The order of the levels of a Molière-type screened nucleus

In the continuum in three dimensions, H = −½∇² + V(r) in atomic units, with V(r) = −25(0.35e^(−r) + 0.55e^(−4r) + 0.1e^(−20r))/r. A level's label starts with its number of radial nodes plus ℓ + 1. In what order do the lowest levels come, and how short a proof does each step have?

Bounds are rounded outwards (lower ones down, upper ones up), and each staircase's heights away from the curve that it bounds, sometimes with an extra margin. Gaps between levels come from the printed numbers.

At a fixed energy ε, w = √r times the radial function obeys w″ = Qw in the variable ln r, with Q = (ℓ + ½)² + 2r²(V − ε). By Sturm's theorem its zeros count the sector's levels below ε, and raising Q can only remove zeros. So a staircase above Q can prove that one level is below ε, and a staircase below Q that the next is above. The table lists consecutive levels from a validated integration, with the running number of states, not counting spin. It then gives the gap to the next level, between the middles of their intervals and relative to the lower one's binding energy, a separating ε, and the fewest steps found for the two staircases, with at most 60 each and round radii.

level | E between | states | gap | ε | steps
1s | −224.7 and −224.6 | 1 | 89% | −84 | 5 + 4
2s | −24.11 and −24.10 | 2 | 17% | −21.3 | 55 + 49
2p | −20.11 and −20.10 | 5 | 88% | −8 | 5 + 8
3s | −2.391 and −2.390 | 6 | 43% | −1.7 | 38 + 38
3p | −1.356 and −1.355 | 9 | 98% | −0.4 | 11 + 12
4s | −0.02084 and −0.02083 | 10 | – | – | –

Three of these pairs of staircases are written out below. On a step of height ±k², let a be k times its length in ln r. Then y = w′/w becomes k(y + k tanh a)/(k + y tanh a) for +k², and k(y − k tan a)/(k + y tan a) for −k². A finite first step starts w at y = k, and the last step adds a zero if it's entered with y < −k. A wall is an infinitely high step, which starts w at zero or ends the count. Each row gives the radius where a step ends, its height (proved in interval arithmetic), a, the new y and the zeros so far. The proof itself uses unrounded a and y.

For 1s < −84, Q = 0.25 + 168r² − 17.5r e^(−r) − 27.5r e^(−4r) − 5r e^(−20r), and a staircase above Q must give at least one zero:
r | height | a | y | zeros
0.0135 | 0.26 | – | 0.5099 | 0
0.031 | −0.35 | 0.4918 | 0.1320 | 0
0.135 | −0.95 | 1.434 | −3.503 | 0
0.285 | 7.64 | 2.065 | 3.637 | 1
∞ | wall | – | – | 1

For 2s > −84, Q = 0.25 + 168r² − 17.5r e^(−r) − 27.5r e^(−4r) − 5r e^(−20r), and a staircase below Q must give at most one zero:
r | height | a | y | zeros
0.0041 | 0.05 | – | 0.2236 | 0
0.016 | −0.46 | 0.9235 | −0.4690 | 0
0.205 | −1.65 | 3.276 | −0.6762 | 1
∞ | 1.88 | – | k ≈ 1.371 | 1

For 2p < −8, Q = 2.25 + 16r² − 17.5r e^(−r) − 27.5r e^(−4r) − 5r e^(−20r), and a staircase above Q must give at least one zero:
r | height | a | y | zeros
0.074 | 2.26 | – | 1.503 | 0
0.14 | −0.46 | 0.4324 | 0.5884 | 0
0.43 | −1.8 | 1.506 | −2.586 | 0
0.75 | 4.03 | 1.117 | 24.88 | 1
∞ | wall | – | – | 1

For 3s > −8, Q = 0.25 + 16r² − 17.5r e^(−r) − 27.5r e^(−4r) − 5r e^(−20r), and a staircase below Q must give at most two zeros:
r | height | a | y | zeros
0.0034 | 0.08 | – | 0.2828 | 0
0.01 | −0.23 | 0.5174 | 0.007426 | 0
0.019 | −0.62 | 0.5054 | −0.4260 | 0
0.037 | −1.32 | 0.7657 | −2.379 | 0
0.125 | −3.57 | 2.300 | −0.1099 | 1
0.56 | −4.72 | 3.258 | −0.3662 | 2
0.79 | −1.97 | 0.4830 | −1.277 | 2
∞ | 3.03 | – | k ≈ 1.741 | 2

For 3p < −0.4, Q = 2.25 + 0.8r² − 17.5r e^(−r) − 27.5r e^(−4r) − 5r e^(−20r), and a staircase above Q must give at least two zeros:
r | height | a | y | zeros
0.051 | 2.26 | – | 1.503 | 0
0.088 | 0.17 | 0.2249 | 0.8827 | 0
0.125 | −0.93 | 0.3385 | 0.4108 | 0
0.175 | −1.8 | 0.4514 | −0.2087 | 0
0.28 | −2.71 | 0.7737 | −2.074 | 0
1 | −3.89 | 2.511 | −0.3579 | 1
1.3 | −2.79 | 0.4382 | −1.268 | 1
1.65 | −1.17 | 0.2579 | −2.249 | 1
2.25 | 2.15 | 0.4548 | −4.681 | 1
4.3 | 16.03 | 2.593 | 4.623 | 2
∞ | wall | – | – | 2

For 4s > −0.4, Q = 0.25 + 0.8r² − 17.5r e^(−r) − 27.5r e^(−4r) − 5r e^(−20r), and a staircase below Q must give at most three zeros:
r | height | a | y | zeros
0.0028 | 0.11 | – | 0.3317 | 0
0.0074 | −0.11 | 0.3223 | 0.1656 | 0
0.014 | −0.41 | 0.4082 | −0.1002 | 0
0.0235 | −0.82 | 0.4690 | −0.5922 | 0
0.04 | −1.45 | 0.6405 | −2.352 | 0
0.12 | −3.7 | 2.113 | 0.2773 | 1
0.18 | −4.79 | 0.8874 | −2.086 | 1
1.35 | −6.74 | 5.231 | 1.023 | 3
1.85 | −4.59 | 0.6750 | −0.5007 | 3
2.5 | −2.14 | 0.4405 | −1.419 | 3
3.9 | 1.65 | 0.5712 | −1.760 | 3
∞ | 11.03 | – | k ≈ 3.321 | 3